Bose–Hubbard model on the star lattice at filling 3/2

Each site of the infinite star lattice (the 3.12.12 tiling, whose triangles are joined by link bonds) holds any number of bosons, n = b†b. A site has 2 triangle bonds and 1 link bond.
H = −Σ_triangle K_ij − 0.1 Σ_link K_ij + Σ u_i, with K_ij = b_i†b_j + h.c. and u = 15n(n − 1).
Bound e, the lowest energy per site at mean density ⟨n⟩ = 3/2.

Bounds and percentage ranges are rounded outwards (lower ends down, upper ends up). Gaps and other percentages come from the printed numbers.

Anderson's bound writes H as a sum of overlapping cluster Hamiltonians h, each at least its lowest level. A chemical potential handles the density: replacing u by v = u − 30n shifts e by −45. Each h conserves N = Σ n, so small N can be diagonalized (levels at or near the minimum are rounded down, to certified floors). For the tail of large N, h is bounded by a sum of one-site floors, since ±K_ij ≤ n_i + n_j.
A triangle bond has h = −K₁₂ + (10/21)(v₁ + v₂). On |2, 1⟩, |3, 0⟩ (symmetrized) it is [−214/7, −√3; −√3, 0]. For N = 0…4 the lowest levels are 0, −15.286, −28.846, −30.6693, −29.371. For whole n the floor is (50/7)n² − (157/7)n ≥ 10n − 254/7 on each end, so h ≥ 10N − 508/7, which is at least −22.5715 from N = 5 on.
A link bond has 0.1 times the h of a triangle bond.
So e ≥ 45 − 30.6693 + 1/2 × (−3.067) ≥ 12.797.

Trial states bound e from above. The best Gutzwiller product of one-site states that was found has probabilities P(0), P(1), … ≈ 0.001, 0.501, 0.494, 0.004, <0.001, … with |⟨b⟩| = 0.81. From its unrounded amplitudes, on-site energy 15.161 and hopping −1.366 give e ≤ 13.795. Products of clusters of 2 sites, holding 1/3 of the triangle bonds and 1/3 of the link bonds, give 13.723. Those of 3 sites, holding all the triangle bonds, give 13.444.

In the table, a cluster's bonds first have equal weights within a class, each with its share of its ends. Then each u, n and bond gets its own weight. The chemical potential is optimized for every entry. Sectors up to the listed N (lower for a row's smaller clusters) are certified one by one, on symmetric states, which hold the lowest level by Perron–Frobenius. A star is all the bonds at one site. A double star is a bond and every bond that touches it. A star's rim is the bonds among its tips. 'With all neighbours' adds every adjacent site, and all bonds among them. An asterisk means that the tail's floor is reached, so a higher N could do better. Gaps from the reweighted bounds to 13.444 are relative to T = 1.74, the size of the hopping energy in the cluster product.
clusters | sites | N ≤ | states in the largest sector | e ≥ (equal) | e ≥ (reweighted) | gap | seconds
bonds | 2, 2 | 24 | 13 | 12.797 | 12.797 | 37% | 0.3
triangles + link bonds | 3, 2 | 8 | 10 | 13.358 | 13.359 | 4.9% | 0.1
stars | 4 | 13 | 308 | 13.345 | 13.348* | 5.5% | 1
stars with their rims | 4 | 13 | 308 | 13.391 | 13.394* | 2.9% | 1
double stars | 5, 6 | 18 | 5273 | 13.384 | 13.412 | 1.8% | 8
triangles with all neighbours | 6 | 23 | 16744 | 13.414 | 13.415 | 1.7% | 27
bonds with all neighbours | 5, 6 | 15 | 2508 | 13.410 | 13.414 | 1.7% | 3

Once averaged over the lattice's symmetries, a state has the same ⟨n⟩, ⟨u⟩ and ⟨K⟩ throughout each class, and reweighting exploits that. The optimum of the equally weighted triangles with all neighbours has these uncertified averages:
part | averages | its best share of the class's u or K
α: 3 sites of degree 3 | ⟨n⟩ = 1.50, ⟨u⟩ = 15.19 | 0.99
β: 3 sites of degree 1 | ⟨n⟩ = 1.50, ⟨u⟩ = 15.08 | 0.01
3 triangle bonds α–α | ⟨K⟩ = 1.71 | 1.00
3 link bonds α–β | ⟨K⟩ = 1.16 | 1.00
After reweighting, ⟨u⟩ = 15.18 to 15.19 on sites, ⟨K⟩ = 1.71 on triangle bonds and ⟨K⟩ = 1.19 on link bonds. Leaving the weights of n or of u unoptimized gives 13.414 or 13.414. With all weights free, also making equivalent sites agree on every P(n) up to n = 5 adds nothing visible. At the reweighted optimum (13.415) the 6-site cluster has N = 9, and P(n) ≈ 0.002, 0.500, 0.494, 0.004, <0.001, … on a site of degree 3, against 0.002, 0.500, 0.494, 0.004, <0.001, … in the cluster product. Thus 13.415 ≤ e ≤ 13.444, and the Gutzwiller bound is too high by 20% to 22% of T.

With the hopping scaled by s, using reweighted bonds with all neighbours:
s | e ≥ | Gutzwiller e ≤ | its largest |⟨b⟩|
1/4 | 14.641 | 14.729 | 0.73
1/2 | 14.256 | 14.438 | 0.76
3/4 | 13.847 | 14.127 | 0.78
5/4 | 12.961 (limited by the tail) | 13.444 | 0.83
3/2 | 12.489 | 13.072 | 0.85
2 | 11.493 | 12.270 | 0.89
As e is concave in s, the true hopping energy at s = 1 is at least (12.489 − 13.444)/0.5 = −1.91 and at most (13.444 − 14.256)/0.5 = −1.624.